Lower bounds from powers of H: 6 electrons in 6 orbitals of the penta-2,4-dieniminium ion with its C4–C5–N–H13 dihedral at 0°

The penta-2,4-dieniminium ion (C₅H₈N⁺, SMILES C=C/C=C/C=[NH2+], with its heavy atoms numbered from the left), with its C4–C5–N–H13 dihedral at 0°. Bond lengths in Å: C4–C5 1.40; C5–N 1.30; N–H14 1.01. We keep 6 electrons in 6 localized RHF/6-31G orbitals, and freeze the other 38. Filled in the mean field: 1 = σ(C5–N), 2 = σ(N–H14), 3 = π(C5–N). Empty: 4 = π*(C4–C5–N), 5 = σ*(N–H14), 6 = σ*(C5–N).
H = Σ h_pq E_pq + ½ Σ (pq|rs) (E_pq E_rs − δ_qr E_ps), where E_pq = a†_p↑ a_q↑ + a†_p↓ a_q↓. It is defined by these rounded integrals, in millihartree, with h_pq = h_qp and (pq|rs) = (qp|rs) = (rs|pq). Any others are small, and are set to zero.
h11 = −4082, h22 = −3774, h33 = −3296, h44 = −2339, h55 = −2582, h66 = −2672, h12 = −206, h15 = −19, h16 = 440, h25 = −510, h26 = 46, h34 = −411, h56 = 7
(11|11) = 812, (11|22) = 489, (11|33) = 565, (11|44) = 497, (11|55) = 446, (11|66) = 726, (22|22) = 774, (22|33) = 516, (22|44) = 342, (22|55) = 682, (22|66) = 476, (33|33) = 557, (33|44) = 411, (33|55) = 460, (33|66) = 534, (44|44) = 501, (44|55) = 312, (44|66) = 513, (55|55) = 673, (55|66) = 435, (66|66) = 707
(12|12) = 22, (13|13) = 63, (14|14) = 22, (15|15) = 20, (16|16) = 167, (23|23) = 42, (24|24) = 14, (25|25) = 169, (26|26) = 24, (34|34) = 95, (35|35) = 19, (36|36) = 27, (45|45) = 7, (46|46) = 38, (56|56) = 19
(11|12) = 8, (11|15) = −11, (11|16) = −52, (11|25) = 126, (11|26) = −33, (11|34) = 39, (11|56) = 9, (22|12) = 31, (22|15) = 28, (22|16) = −119, (22|25) = 60, (22|26) = 6, (22|34) = 126, (22|56) = 4, (33|12) = 15, (33|16) = −93, (33|25) = 119, (33|26) = −7, (33|34) = 102, (33|56) = 13, (44|15) = −6, (44|16) = 48, (44|25) = 67, (44|26) = −20, (44|34) = −38, (44|56) = 4, (55|12) = 18, (55|15) = 21, (55|16) = −108, (55|25) = −3, (55|26) = 8, (55|34) = 107, (55|56) = 6, (66|12) = 3, (66|15) = −11, (66|16) = −25, (66|25) = 124, (66|26) = −25, (66|34) = 25, (66|56) = 13
(12|15) = 18, (12|16) = −16, (12|25) = 11, (12|26) = −16, (12|34) = 10, (12|56) = −15, (13|14) = −2, (13|23) = 25, (13|24) = 16, (13|35) = 12, (13|36) = −19, (13|45) = 9, (13|46) = −39, (14|23) = 7, (14|35) = 5, (14|36) = −20, (14|45) = 2, (14|46) = 15, (15|16) = −2, (15|25) = −5, (15|26) = −13, (15|34) = 3, (15|56) = −17, (16|25) = −55, (16|26) = −11, (16|34) = −96, (16|56) = −10, (23|24) = 23, (23|35) = 23, (23|36) = −12, (23|45) = 15, (23|46) = −9, (24|35) = 13, (24|36) = −5, (24|45) = 9, (24|46) = −8, (25|26) = −2, (25|34) = 45, (25|56) = 12, (26|34) = 11, (26|56) = 18, (34|56) = 9, (35|36) = −7, (35|45) = 11, (35|46) = −4, (36|45) = −4, (45|46) = −4

The aim is a narrow window on the lowest singlet level of one symmetry, with trial states made by a few products of H with a vector. The exact low levels and their states were computed first, by diagonalization. No proof relies on them, but they were used to pose the problem, and help to choose the symmetry, where to start, which bounds to try or keep and when to stop. A ket such as |22ud00⟩ is the normalized, spin-adapted configuration with those occupations n1, n2, …, where u and d are single electrons that raise and lower the running spin by ½ (Condon–Shortley phases, creators in orbital order). Numbers are shown rounded, so 0.00 need not be exactly zero, and bounds are rounded outwards. Any number whose inputs aren't all shown comes from unrounded values, and a list of the lowest or largest may stop within a tie.

Setting up
Every term of H conserves the parity of n3 + n4. E₁ ≤ E₂ ≤ … are the levels of H on the 95 singlet configurations of 6 electrons with n3 + n4 even.
Measure energies from ⟨222000|H|222000⟩ = 2h11 + 2h22 + 2h33 + (11|11) + (22|22) + (33|33) + 4(11|22) + 4(11|33) + 4(22|33) − 2(12|12) − 2(13|13) − 2(23|23) = −2·4082 − 2·3774 − 2·3296 + 812 + 774 + 557 + 4·489 + 4·565 + 4·516 − 2·22 − 2·63 − 2·42 = −14135. The mean field of |222000⟩, F_pq = h_pq + Σ_r n_r [(pq|rr) − ½(pr|rq)], has F11 = −1247, F22 = −1054, F33 = −682, F44 = 30, F55 = 386, F66 = 582, F12 = −162 and F56 = 70, with the rest at most 3 in size.
The lowest diagonal energies:
  |222000⟩ at 0
  ⟨22ud00|H|22ud00⟩ = F44 − F33 − (33|44) + 2(34|34) = 30 + 682 − 411 + 2·95 = 491 (π → π*)
  ⟨220200|H|220200⟩ = 2F44 − 2F33 + (33|33) + (44|44) − 4(33|44) + 2(34|34) = 2·30 + 2·682 + 557 + 501 − 4·411 + 2·95 = 1028 (π² → π*²)
  ⟨2u20d0|H|2u20d0⟩ = F55 − F22 − (22|55) + 2(25|25) = 386 + 1054 − 682 + 2·169 = 1096 (σ(N–H14) → σ*(N–H14))
  |2u200d⟩ at 1208, |u220d0⟩ at 1227

A lower bound on E₂
Bounds on E₂, E₃, E₄ and E₅ were sought with four model spaces from a greedy search, and the one below was picked for a wide gap, favouring fewer states to follow. Gershgorin's theorem, with positive weights w, comes from a square (w_g c_f ± w_f c_g)² in the amplitudes of each two coupled configurations. Outside a chosen model space, it puts H above the diagonal matrix G_f = H_ff − R_f/w_f, with R_f = Σ |H_fg| w_g over the others outside. If the model space has m configurations, then by min-max level m + 1 is at least the lowest row G_f.
Take |222000⟩ as the model space. Equal weights give:
  |22ud00⟩: 491 − (198 to |220200⟩ + 172 to |u2020d⟩ + 169 to |20ud20⟩ + 1251 to 30 others) = −1299
  |220200⟩: 1028 − (349 to |u2020d⟩ + 198 to |22ud00⟩ + 169 to |200220⟩ + 1089 to 26 others) = −777
  |2uudd0⟩: 1481.5 − (200 to |2udud0⟩ + 195 to |2u02d0⟩ + 167 to |0uudd2⟩ + 1924.3 to 50 others) = −1005
The other 91 rows are at least −613. So E₂ ≥ −1299. No weights can lift every row above a configuration's second-order energy, the lowest root of t = H_ff − Σ H_fg²/(H_gg − t), since each neighbour g needs w_g ≥ |H_fg| w_f/(H_gg − t). The lowest root, for |22ud00⟩, is t = 491 − 198²/(1028 − t) − 153²/(1437 − t) − 172²/(2507 − t) − … = 332. The true limit for weights is 123 (computed), the lowest level outside the model space if every coupling is made negative. To reach a target t, start at w = 1 and keep raising each weight to the first whole number above R_f/(H_ff − t).
Take the target t = 100, which bisection finds to be the highest multiple of 20 that weights of up to 200 reach. 15 rows fall short, the worst needing 1790/391 = 4.6 for |22ud00⟩, 1805/928 = 1.9 for |220200⟩ and 2486/1381.5 = 1.8 for |2uudd0⟩. The weights settle at 126 for |22ud00⟩; 63 for |220200⟩; 35 for |u2ud0d⟩; 34 for |2uudd0⟩; 32 for |u2020d⟩; 30 for |2u20d0⟩; 29 for |u2200d⟩; 2 to 28 for 86 more; 1 elsewhere. For example:
  |22ud00⟩: 491 − (198·63 to |220200⟩ + 172·32 to |u2020d⟩ + 31158 to 31 others)/126 = 101
  |220200⟩: 1028 − (198·126 to |22ud00⟩ + 349·32 to |u2020d⟩ + 21753 to 27 others)/63 = 109
So E₂ ≥ 100.

A trial state for E₁
A trial state ψ has a mean μ, which is an upper bound, a residual r = (H − μ)ψ and a variance σ² = |r|²/|ψ|². Start from ψ = |222000⟩, with μ = 0. Its couplings include:
  ⟨202020|H|222000⟩ = (25|25) = 169 (σ(N–H14)² → σ*(N–H14)²)
  ⟨u2ud0d|H|222000⟩ = −√3 [(14|36) − (16|34)] = −√3 [−20 + 96] = −131.6 (σ(C5–N) π → π* σ*(C5–N))
  ⟨u2du0d|H|222000⟩ = −(14|36) − (16|34) = 20 + 96 = 116
  ⟨022002|H|222000⟩ = (16|16) = 167 (σ(C5–N)² → σ*(C5–N)²)
So σ² = 169² + 167² + 132² + 116² + … = 117000. If the first level is E and the second is at least β > μ, then ⟨(H − E)(H − β)⟩ ≥ 0 gives Temple's bound E ≥ μ − σ²/(β − μ), whose last term is the loss. With β = 100, E₁ ≥ 0.0 − 116665/100 = −1170.

Lanczos's recursion
From v₁ = |222000⟩, the rule H v_k = b_(k−1) v_(k−1) + a_k v_k + b_k v_(k+1) builds orthonormal vectors in which H is a chain. The lowest state of its first k sites is a trial state, whose σ is b_k times its last amplitude. But H ≥ β on everything orthogonal to v₁, so the pivots d₂ = a₂ − β and d_(k+1) = a_(k+1) − β − b_k²/d_k can't be negative. Ending the chain with one more site, at the least energy β + b_k²/d_k that this allows, therefore gives a lower bound too (the Gauss–Radau rule). With b₁ = 342 and a second site at β, E₁ ≥ 50 − √(50² + 341.56²) = −295.3. The diagonal alone suggests a₂ ≈ 0.24·1937 + 0.24·2607 + 0.15·1816.5 + … = 1984, with a spread of 465.
For k = 2, a = 2296 and b = 745.7. The last amplitude is 0.14407, and Temple's bound has μ = −49.73, σ² = 11540, E₁ ≥ −126.9. As d = 2296.4 − 100 = 2196, the last site is at 353, and E₁ ≥ −99.9.
For k = 3, a = 2942 and b = 1536.9. The last amplitude is 0.03877, and Temple's bound has μ = −53.89, σ² = 3550, E₁ ≥ −77.0. As d = 2941.64 − 100 − 745.7²/2196.4 = 2588.5, the last site is at 1012.5, and E₁ ≥ −69.0.
For k = 4, a = 3245 and b = 1616. The last amplitude is 0.0243, and Temple's bound has μ = −55.3, σ² = 1540, E₁ ≥ −65.3. As d = 3245 − 100 − 1537²/2588 = 2232, the last site is at 1270, and E₁ ≥ −61.1.
For k = 5, a = 3390 and b = 1875. The last amplitude is 0.01648, and Temple's bound has μ = −55.99, σ² = 955, E₁ ≥ −62.2. As d = 3390 − 100 − 1616²/2232 = 2120, the last site is at 1758, and E₁ ≥ −58.8.
For k = 6, a = 3551 and b = 1228.3. The last amplitude is 0.0145, and Temple's bound has μ = −56.439, σ² = 317, E₁ ≥ −58.47. As d = 3550.6 − 100 − 1874.88²/2120.1 = 1792.6, the last site is at 942, and E₁ ≥ −57.52.
The highest and second lowest diagonal energies lie 5798 and 547 above μ, a ratio of κ = 10.6. That suggests that each step multiplies the window by about (√κ − 1)²/(√κ + 1)² = 0.28, and before rounding the factors were 0.30, 0.38, 0.48 and 0.39.

Davidson's method
Start again from |222000⟩, but make each new vector the residual divided by Δ = H_ff − μ on all the other configurations, and take the lowest state in their span. There is no chain now, so use Temple's bound:
  two vectors: μ = −51.65, σ² = 10950, E₁ ≥ −123.9
  three vectors: μ = −56.06, σ² = 1220, E₁ ≥ −63.9
  four vectors: μ = −56.62, σ² = 86.8, E₁ ≥ −57.18
  five vectors: μ = −56.66288, σ² = 1.64, E₁ ≥ −56.6734

Result
So E₁ lies in [−56.6734, −56.6628], a window of 0.0106. Diagonalization gives E₁ = −56.66349 and E₂ = 363 (computed).

A second case: 5 electrons in a doublet, with the same Hamiltonian

The aim is a narrow window on the lowest doublet level of one symmetry, with trial states made by a few products of H with a vector. Again the exact levels and states were used to pose the problem, and help to choose the symmetry, where to start, which bounds to try or keep and when to stop.

Setting up
Every term of H conserves the parity of n3 + n4. E₁ ≤ E₂ ≤ … are the levels of H on the 102 doublet configurations of 5 electrons with n3 + n4 odd.
Measure energies from ⟨22u000|H|22u000⟩ = 2h11 + 2h22 + h33 + (11|11) + (22|22) + 4(11|22) + 2(11|33) + 2(22|33) − 2(12|12) − (13|13) − (23|23) = −2·4082 − 2·3774 − 3296 + 812 + 774 + 4·489 + 2·565 + 2·516 − 2·22 − 63 − 42 = −13453. The mean field of |22u000⟩ has F11 = −1780.5, F22 = −1549, F33 = −960.5, F44 = −333.5, F55 = −64.5, F66 = 61.5, F12 = −164.5, F15 = 9, F16 = 82.5, F25 = −108.5, F34 = −51 and F56 = 53.5, with the rest at most 1 in size.
The lowest diagonal energies:
  |22u000⟩ at 0
  ⟨220u00|H|220u00⟩ = F44 − F33 + ½(33|33) − (33|44) + ½(34|34) = −333.5 + 960.5 + ½·557 − 411 + ½·95 = 542 (π → π*)
  ⟨2ud0u0|H|2ud0u0⟩ = F55 − F22 − (22|55) + 1.5(23|23) + ½(25|25) = −64.5 + 1549 − 682 + 1.5·42 + ½·169 = 950 (σ(N–H14) → σ*(N–H14))
  |2uu0d0⟩ at 1054

A lower bound on E₂
Bounds on E₂, E₃, E₄ and E₅ were sought with four model spaces from a greedy search, and the one below was picked for a wide gap, favouring fewer states to follow.
Take |22u000⟩ as the model space. Equal weights give:
  |220u00⟩: 542 − (262 to |u20u0d⟩ + 182.5 to |2u0ud0⟩ + 169 to |200u20⟩ + 1174.2 to 35 others) = −1246
  |2ud0u0⟩: 950 − (181.5 to |u2d0u0⟩ + 167 to |0ud0u2⟩ + 130 to |2uu0d0⟩ + 1129.4 to 48 others) = −658
  |2uu0d0⟩: 1054 − (224 to |20u020⟩ + 167 to |0uu0d2⟩ + 130 to |2ud0u0⟩ + 1354 to 50 others) = −821
The other 98 rows are at least −805. So E₂ ≥ −1246. The lowest root, for |220u00⟩, is t = 542 − 262²/(1956.5 − t) − 182²/(1616 − t) − 118²/(1362 − t) − … = 392. The true limit for weights is 180 (computed).
Take the target t = 140, which bisection finds to be the highest multiple of 20 that weights of up to 99 reach. 19 rows fall short, the worst needing 1788/402 = 4.4 for |220u00⟩, 1608/810 = 2.0 for |2ud0u0⟩ and 1875/914 = 2.1 for |2uu0d0⟩. The weights settle at 72 for |220u00⟩; 26 for |2uu0d0⟩ and |2u0ud0⟩; 23 for |2u0du0⟩; 22 for |2ud0u0⟩ and |u20u0d⟩; 21 for |u2u00d⟩; 2 to 16 for 91 more; 1 elsewhere. For example:
  |220u00⟩: 542 − (262·22 to |u20u0d⟩ + 182·26 to |2u0ud0⟩ + 18272 to 36 others)/72 = 142
  |2uu0d0⟩: 1054 − (55.1·72 to |220u00⟩ + 115.5·26 to |2u0ud0⟩ + 16658 to 51 others)/26 = 145
So E₂ ≥ 140.

A trial state for E₁
Start from ψ = |22u000⟩, with μ = 0. Its couplings include:
  ⟨2uu0d0|H|22u000⟩ = −√(3/2) [F25 + ½(23|35)] = −√(3/2) [−108.5 + ½·23] = 118.8
  ⟨20u020|H|22u000⟩ = (25|25) = 169 (σ(N–H14)² → σ*(N–H14)²)
  ⟨u20u0d|H|22u000⟩ = −√(3/2) (16|34) = √(3/2)·96 = 117.6 (σ(C5–N) π → π* σ*(C5–N))
  ⟨02u002|H|22u000⟩ = (16|16) = 167 (σ(C5–N)² → σ*(C5–N)²)
So σ² = 169² + 167² + 119² + 118² + … = 138000. With β = 140, E₁ ≥ 0.0 − 137800/140 = −985.

Lanczos's recursion
Start from v₁ = |22u000⟩. With b₁ = 371 and a second site at β, E₁ ≥ 70 − √(70² + 371.2²) = −307.8. The diagonal alone suggests a₂ ≈ 0.21·2026 + 0.20·2633 + 0.10·1054 + … = 1785, with a spread of 661.
For k = 2, a = 2286 and b = 858. The last amplitude is 0.1563, and Temple's bound has μ = −58.76, σ² = 18000, E₁ ≥ −149.4. As d = 2286.2 − 140 = 2146, the last site is at 483, and E₁ ≥ −117.2.
For k = 3, a = 2890 and b = 1547.2. The last amplitude is 0.0504, and Temple's bound has μ = −65.53, σ² = 6080, E₁ ≥ −95.2. As d = 2890 − 140 − 858²/2146 = 2407, the last site is at 1135, and E₁ ≥ −84.0.
For k = 4, a = 3138 and b = 1493.03. The last amplitude is 0.0337, and Temple's bound has μ = −68.16, σ² = 2530, E₁ ≥ −80.4. As d = 3138.05 − 140 − 1547.23²/2406.93 = 2003.45, the last site is at 1252.65, and E₁ ≥ −75.1.
For k = 5, a = 3040 and b = 1484. The last amplitude is 0.0234, and Temple's bound has μ = −69.34, σ² = 1210, E₁ ≥ −75.2. As d = 3040 − 140 − 1493²/2003 = 1787, the last site is at 1372, and E₁ ≥ −72.2.
For k = 6, a = 3238 and b = 1244. The last amplitude is 0.0152, and Temple's bound has μ = −69.87, σ² = 358, E₁ ≥ −71.58. As d = 3238 − 140 − 1484²/1787 = 1866, the last site is at 969, and E₁ ≥ −70.86.
The highest and second lowest diagonal energies lie 5363 and 612 above μ, a ratio of κ = 8.8. That suggests that each step multiplies the window by about (√κ − 1)²/(√κ + 1)² = 0.25, and before rounding the factors were 0.32, 0.37, 0.42 and 0.34.

Davidson's method
From |22u000⟩:
  two vectors: μ = −64.78, σ² = 15090, E₁ ≥ −138.5
  three vectors: μ = −69.81, σ² = 735, E₁ ≥ −73.32
  four vectors: μ = −70.084, σ² = 30.0, E₁ ≥ −70.227
  five vectors: μ = −70.0983, σ² = 1.18, E₁ ≥ −70.1040

Result
So E₁ lies in [−70.104, −70.0983], a window of 0.0057. Diagonalization gives E₁ = −70.09889 and E₂ = 427 (computed).